IMS localization for one electron and a row of nuclei

(a) One electron has H = −∇² − Σ2Zᵢ/rᵢ in Rydberg units, with fixed charges Z = (1, 3, 1) on a line at x = (0, 4, 8). Enclose its lowest energy E₀, without the nuclei's repulsion.
(b) As in (a), with x = (0, 6, 12).
(c) As in (a), with x = (0, 10, 20).

Bounds are rounded outwards (lower ones down, upper ones up), and each ramp's cost is rounded up. Percentage gaps come from the rounded numbers as printed.

(a) Sharing the kinetic energy in proportion to the charges gives the united atom's energy. The united atom gives E₀ ≥ −(1 + 3 + 1)² = −25. To use the distances, write H = ΣJHJ − Σ|∇J|² for cut-offs J on overlapping slabs, with ΣJ² = 1. A cosine ramp of width w costs π²/(4w²) < 5/(2w²), and a slab pays for its narrower ramp. With the kinetic energy a slab's own nucleus gives at least −Z², and each other one at least −2Z over its distance from the slab.

With the ramps on [7/4, 13/4] and [19/4, 25/4], the slabs give
  around x = 0: −1 − 8 − 8/19 − 10/9 = −1801/171 > −10.54
  around x = 4: −9 − 8/7 − 8/7 − 10/9 = −781/63 > −12.40
  around x = 8: −1 − 8/19 − 8 − 10/9 = −1801/171 > −10.54
and E₀ is at least the least of these.

The 1s state of charge Z has ⟨1/r⟩ = 1/R − (1/R + Z)e^(−2ZR) about a point at distance R. The 1s state at x = 4 gives E₀ ≤ −9 − 1/2 + 13e^(−24)/2 − 1/2 + 13e^(−24)/2 = 13e^(−24) − 10 < −9.99.

So −12.40 ≤ E₀ ≤ −9.99, a gap of 24% of the upper bound's size.

(b) The united atom gives E₀ ≥ −(1 + 3 + 1)² = −25.

With the ramps on [3, 5] and [7, 9], the slabs give
  around x = 0: −1 − 6 − 2/7 − 5/8 = −443/56 > −7.92
  around x = 6: −9 − 2/3 − 2/3 − 5/8 = −263/24 > −10.96
  around x = 12: −1 − 2/7 − 6 − 5/8 = −443/56 > −7.92
and E₀ is at least the least of these.

The 1s state at x = 6 gives E₀ ≤ −9 − 1/3 + 19e^(−36)/3 − 1/3 + 19e^(−36)/3 < −9.66.

So −10.96 ≤ E₀ ≤ −9.66, a gap of 13% of the upper bound's size.

(c) The united atom gives E₀ ≥ −(1 + 3 + 1)² = −25.

With the ramps on [6, 9] and [11, 14], the slabs give
  around x = 0: −1 − 6 − 2/11 − 5/18 = −1477/198 > −7.46
  around x = 10: −9 − 1/3 − 1/3 − 5/18 = −179/18 > −9.95
  around x = 20: −1 − 2/11 − 6 − 5/18 = −1477/198 > −7.46
and E₀ is at least the least of these.

The 1s state at x = 10 gives E₀ ≤ −9 − 1/5 + 31e^(−60)/5 − 1/5 + 31e^(−60)/5 < −9.39.

So −9.95 ≤ E₀ ≤ −9.39, a gap of 6.0% of the upper bound's size.